Ground-state bootstrap of a soft mode with three components

On the whole of ℝ³, with ħ = 1, H = ½(p_x² + p_y² + p_z²) + V and
  V = −0.25(x² + y² + z²) + 0.25(x² + y² + z²)² + 0.5(x²y² + x²z² + y²z²) − (xy + yz + xz) − 2x².
Bound the ground energy E₀ on both sides.

Bounds, including derived ones, are rounded outwards (lower ones down, upper ones up). Widths and growth factors come from the printed numbers.

Expanded, V = 0.25x⁴ + x²y² + x²z² + 0.25y⁴ + y²z² + 0.25z⁴ − 2.25x² − xy − xz − 0.25y² − yz − 0.25z². The ground state is invariant under (x, y, z) → (−x, −y, −z) and (y, z) → (z, y). The partial derivatives of V are
  V_x = x³ + 2xy² + 2xz² − 4.5x − y − z
  V_y = 2x²y + y³ + 2yz² − x − 0.5y − z
  V_z = 2x²z + 2y²z + z³ − x − y − 0.5z
Stationarity, ⟨[H, O]⟩ = 0, gives
  O = xp_x: ⟨p_x²⟩ = ⟨x⁴⟩ + 2⟨x²y²⟩ + 2⟨x²z²⟩ − 4.5⟨x²⟩ − ⟨xy⟩ − ⟨xz⟩
  O = yp_y: ⟨p_y²⟩ = 2⟨x²y²⟩ + ⟨y⁴⟩ + 2⟨y²z²⟩ − ⟨xy⟩ − 0.5⟨y²⟩ − ⟨yz⟩
  O = xp_y − yp_x: ⟨x³y⟩ − ⟨xy³⟩ − ⟨x²⟩ + 4⟨xy⟩ − ⟨xz⟩ + ⟨y²⟩ + ⟨yz⟩ = 0
  O = xp_z − zp_x: ⟨x³z⟩ − ⟨xz³⟩ − ⟨x²⟩ − ⟨xy⟩ + 4⟨xz⟩ + ⟨yz⟩ + ⟨z²⟩ = 0
So E₀ = ⟨ε⟩, with ε = 0.75x⁴ + 3x²y² + 3x²z² + 0.75y⁴ + 3y²z² + 0.75z⁴ − 4.5x² − 2xy − 2xz − 0.5y² − 2yz − 0.5z².

Every state has ⟨O†O⟩ ≥ 0, and the ground state also has ⟨O†[H, O]⟩ ≥ 0, as O cannot lower its energy. For O = ∂_x + W, with a polynomial W, these are ⟨P⟩ ≥ 0 and ⟨N⟩ ≥ 0, where
  P = xV_x + W² − W_x, N = ½V_xx − 2WV_x + 0.5|∇W|², and likewise in the other variables.

From below:
  O = ∂_x + 0.2x − 0.2y − 0.2z: P₁ = x⁴ + 2x²y² + 2x²z² − 4.46x² − 1.08xy − 1.08xz + 0.04y² + 0.08yz + 0.04z² − 0.2
  O = ∂_y − 0.2x + 2y − 0.2z: P₂ = 2x²y² + y⁴ + 2y²z² + 0.04x² − 1.8xy + 0.08xz + 3.5y² − 1.8yz + 0.04z² − 2
  O = ∂_z − 0.2x − 0.2y + 2z: P₃ = 2x²z² + 2y²z² + z⁴ + 0.04x² + 0.08xy − 1.8xz + 0.04y² − 1.8yz + 3.5z² − 2
  ε − 0.5P₁ − 0.5P₂ − 0.5P₃ = 0.25x⁴ + x²y² + x²z² + 0.25y⁴ + y²z² + 0.25z⁴ − 2.31x² − 0.6xy − 0.6xz − 2.29y² − 0.24yz − 2.29z² + 2.1
This equals −3.7 + vᵀGv, where the positive pivots of G's Gaussian elimination show that it is a sum of squares:
  v = (z², yz, y², xz, xy, x², 1), G = [0.25, 0, 0.23, 0, 0.07, 0.24, −1.145; 0, 0.54, 0, −0.07, −0.07, 0.04, −0.12; 0.23, 0, 0.25, 0.07, 0, 0.24, −1.145; 0, −0.07, 0.07, 0.52, −0.04, 0, −0.3; 0.07, −0.07, 0, −0.04, 0.52, 0, −0.3; 0.24, 0.04, 0.24, 0, 0, 0.25, −1.155; −1.145, −0.12, −1.145, −0.3, −0.3, −1.155, 5.8], pivots ≈ 0.25, 0.54, 0.038, 0.38, 0.37, 0.0031, 0.074
Hence E₀ ≥ −3.7.

From above:
  O = ∂_x + 0.7x − 0.1y − 0.1z: N₄ = −1.4x⁴ + 0.2x³y + 0.2x³z − 2.8x²y² − 2.8x²z² + 0.4xy³ + 0.4xy²z + 0.4xyz² + 0.4xz³ + 7.8x² + 0.5xy + 0.5xz + 0.8y² − 0.4yz + 0.8z² − 1.995
  O = ∂_y − 0.1x + 2y − 0.1z: N₅ = 0.4x³y − 8x²y² + 0.4x²yz + 0.2xy³ + 0.4xyz² − 4y⁴ + 0.2y³z − 8y²z² + 0.4yz³ + 0.8x² + 3.9xy − 0.4xz + 3.5y² + 3.9yz + 0.8z² + 1.76
  O = ∂_z − 0.1x − 0.1y + 2z: N₆ = 0.4x³z + 0.4x²yz − 8x²z² + 0.4xy²z + 0.2xz³ + 0.4y³z − 8y²z² + 0.2yz³ − 4z⁴ + 0.8x² − 0.4xy + 3.9xz + 0.8y² + 3.9yz + 3.5z² + 1.76
  −ε − 0.6N₄ − 0.3N₅ − 0.3N₆ = 0.09x⁴ − 0.24x³y − 0.24x³z + 1.08x²y² − 0.24x²yz + 1.08x²z² − 0.3xy³ − 0.36xy²z − 0.36xyz² − 0.3xz³ + 0.45y⁴ − 0.18y³z + 1.8y²z² − 0.18yz³ + 0.45z⁴ − 0.66x² + 0.65xy + 0.65xz − 1.27y² − 0.1yz − 1.27z² + 0.141
This equals −1.2 + vᵀGv:
  v = (z², yz, y², xz, xy, x², 1), G = [0.45, −0.09, 0.3, −0.15, −0.15, 0.16, −0.635; −0.09, 1.2, −0.09, −0.03, −0.03, 0.01, −0.05; 0.3, −0.09, 0.45, −0.15, −0.15, 0.16, −0.635; −0.15, −0.03, −0.15, 0.76, −0.13, −0.12, 0.325; −0.15, −0.03, −0.15, −0.13, 0.76, −0.12, 0.325; 0.16, 0.01, 0.16, −0.12, −0.12, 0.09, −0.33; −0.635, −0.05, −0.635, 0.325, 0.325, −0.33, 1.341], pivots ≈ 0.45, 1.2, 0.25, 0.70, 0.64, 0.0084, 0.045
Hence E₀ ≤ 1.2.

Give weight 1 to x, y and z and weight 2 to each momentum. Both conditions, for all O up to a total weight, and stationarity, for products of two such O, form a semidefinite program in the moments. Its least and greatest ⟨H⟩ bound E₀, and its duals are checked exactly. The width between the bounds is relative to the zero-point energy, E₀ − min V ≈ 4.19.

constraints | free moments | lower | upper | width | seconds
⟨V⟩ with position moments only | 13 | −5.6540 | none | — | 0.04
weight 2, without ⟨O†[H, O]⟩ ≥ 0 | 12 | −3.58 | none | — | 0.04
weight 2 (13 operators) | 12 | −3.58 | 0.62 | 1.0 | 0.06
weight 3 (32 operators) | 32 | −1.62 | 0.01 | 0.39 | 0.2
weight 4 (71 operators) | 65 | −1.477 | −1.28 | 0.047 | 0.9
weight 5 (140 operators) | 129 | −1.4656 | −1.453 | 0.0030 | 9
weight 6 (259 operators) | 225 | −1.46468 | −1.4588 | 0.0014 | 90

Trial states give E₀ ≤ −1.398 (Hartree product) and E₀ ≤ −1.46439 (24 oscillator states a variable). The bootstrap's upper bound passes the first at weight 5.

With constraints left out at weight 4, each bound's distance from the opposite end of the best interval, [−1.46468, −1.46439], grows by the factor in brackets:

restriction | lower | upper
momenta appear in no product | −1.99 (×42) | 0.47 (×10)
no O above weight 2 mixes variables | −2.51 (×83) | 0.41 (×10)
⟨O†O⟩ only without momenta | −1.81 (×27) | −0.85 (×3.3)
⟨O†[H, O]⟩ ≥ 0 only to weight 3, stationarity kept | −1.62 (×12) | 0.01 (×8.0)
⟨O†O⟩ only to weight 3 | −1.536 (×5.7) | −0.86 (×3.3)

The same constraints bound other means. The further columns are uncertified.

mean of | certified at weight 4 | a loose optimum at weight 2, without ⟨O†[H, O]⟩ ≥ 0 | Hartree product state
x² | [2.95, 3.36] | 4.011 | 3.37
y² | [0.276, 0.287] | 0.32 | 0.26
xy | [0.431, 0.501] | 0.52 | 0.50
yz | [0.0884, 0.0954] | 0.093 | 0.078
x⁴ | [12.0, 14.0] | 18.04 | 13.91
p_x² | [0.89, 1.22] | 0.093 | 1.25

The loose optimum has ⟨x⁴⟩/⟨x²⟩² = 1.12, while the true ratio is in [1.06, 1.61]. The variance of y is at least 0.276, so the dipole sum rule makes its polarizability at least 4 × 0.276² ≥ 0.304. The harmonic approximation min V + ½Σω, with min V ≈ −5.654 and ω ≈ 2.58, 3.08, 3.26, gives −1.194, which is provably too high.